Bosons with pair hopping on the chain of fused hexagons at filling 1

Each site of the infinite chain of fused hexagons (two legs ABAB…, with rungs between the A sites) holds any number of bosons, n = b†b. An A site (1/2 of all) has 2 leg bonds and 1 rung bond, and a B site has 2 leg bonds.
H = −Σ_leg K_ij − 2 Σ_rung K_ij + Σ u_i, with K_ij = b_i†b_j + ¼b_i†²b_j² + h.c. and u = 4n(n − 1).
Bound e, the lowest energy per site at mean density ⟨n⟩ = 1.

Bounds and percentage ranges are rounded outwards (lower ends down, upper ends up). Gaps and other percentages come from the printed numbers.

Anderson's bound writes H as a sum of overlapping cluster Hamiltonians h, each at least its lowest level. A chemical potential handles the density: replacing u by v = u − 1.6n shifts e by −1.6. Each h conserves N = Σ n, so small N can be diagonalized (levels at or near the minimum are rounded down, to certified floors). For the tail of large N, h is bounded by a sum of one-site floors, since K_ij ≤ κ_i + κ_j with κ = ¾n + ¼n².
A leg bond, from A to B, has h = −K₁₂ + ¼v₁ + ½v₂. On |0, 2⟩, |1, 1⟩, |2, 0⟩ it is [2.4, −√2, −1/2; −√2, −1.2, −√2; −1/2, −√2, 1.2]. For N = 0…3 the lowest levels are 0, −1.62, −2.3271, −1.767. For whole n the floor is 0.75n² − 2.15n ≥ 2n − 5.7 on A and 1.75n² − 3.55n ≥ 2n − 4.1 on B, so h ≥ 2N − 9.8, which is at least −1.8 from N = 4 on.
A rung bond has h = −2K₁₂ + ½(v₁ + v₂). On |1, 1⟩, |2, 0⟩ (symmetrized) it is [−1.6, −4; −4, 1.4]. For N = 0…4 the lowest levels are 0, −2.8, −4.3721, −4.337, −2.819. For whole n the floor is 1.5n² − 4.3n ≥ 3n − 8.6 on each end, so h ≥ 3N − 17.2, which is at least −2.2 from N = 5 on.
So e ≥ 1.6 − 2.3271 + 1/4 × (−4.3721) ≥ −1.821.

For the star of bonds around an A site, let h be 0.87u − 1.47n at the centre, plus the mean of u − 0.88n − 2K over its 2 leg neighbours, plus 0.13u + 0.59n − K for its rung neighbour. For N = 0…8 the lowest levels are 0, −2.672, −3.96, −4.603, −4.6203, −4.025, −2.864, −1.16, 1.065. For whole n the floor is 2.73n² − 7.2n ≥ 2n − 7.48 on the centre, 1.75n² − 3.19n ≥ 2n − 3.44 on each of 2 tips and 0.27n² − 0.68n ≥ 2n − 6.65 on one tip, so h ≥ 2N − 21.01, which is at least −3.01 from N = 9 on. The stars add up to H with u replaced by u − 0.88n, so e ≥ 0.88 + 1/2 × (−4.6203) ≥ −1.431.

Trial states bound e from above. The best Gutzwiller product of one-site states that was found has probabilities P(0), P(1), … ≈ 0.186, 0.584, 0.204, 0.024, 0.002, <0.001, … with |⟨b⟩| = 0.95 on A, and 0.193, 0.693, 0.107, 0.007, <0.001, … with |⟨b⟩| = 0.80 on B. From its unrounded amplitudes, on-site energy 1.666 and hopping −2.659 give e ≤ −0.993. Products of clusters of 2 and 1 sites, holding all the rung bonds, give −1.061. Matrix-product states of bond dimension 2, 4, 8 and 12 give −1.126, −1.183, −1.203 and −1.206.

In the table, a cluster's bonds first have equal weights within a class, each with its share of its ends. Then each u, n and bond gets its own weight. The chemical potential is optimized for every entry. Sectors up to the listed N (lower for a row's smaller clusters) are certified one by one, on symmetric states, which hold the lowest level by Perron–Frobenius. A double star is a bond and every bond that touches it. Gaps from the reweighted bounds to −1.206 are relative to T = 2.65, the size of the hopping energy in the matrix-product state.
clusters | sites | N ≤ | states in the largest sector | e ≥ (equal) | e ≥ (reweighted) | gap | seconds
bonds | 2, 2 | 24 | 25 | −1.819 | −1.792 | 22% | 0.4
stars | 4, 3 | 13 | 308 | −1.485 | −1.431 | 8.5% | 2
double stars | 5, 6 | 18 | 5273 | −1.369 | −1.330 | 4.7% | 11
hexagons | 6 | 15 | 3936 | −1.328 | −1.328 | 4.6% | 0.8

At the optimum the 6-site cluster has N = 6 and 7 with weights 0.88 and 0.12. Thus −1.328 ≤ e ≤ −1.206, and the Gutzwiller bound is too high by 8.0% to 13% of T.

With the hopping scaled by s, using reweighted hexagons:
s | e ≥ | Gutzwiller e ≤ | its largest |⟨b⟩|
1/4 | −0.075 | 0.000 | 0
1/2 | −0.309 | −0.030 | 0.56
3/4 | −0.728 | −0.400 | 0.86
5/4 | −2.049 | −1.709 | 1.01
As e is concave in s, the true hopping energy at s = 1 is at least (−2.049 + 1.206)/0.25 = −3.372 and at most (−1.206 + 0.728)/0.25 = −1.912.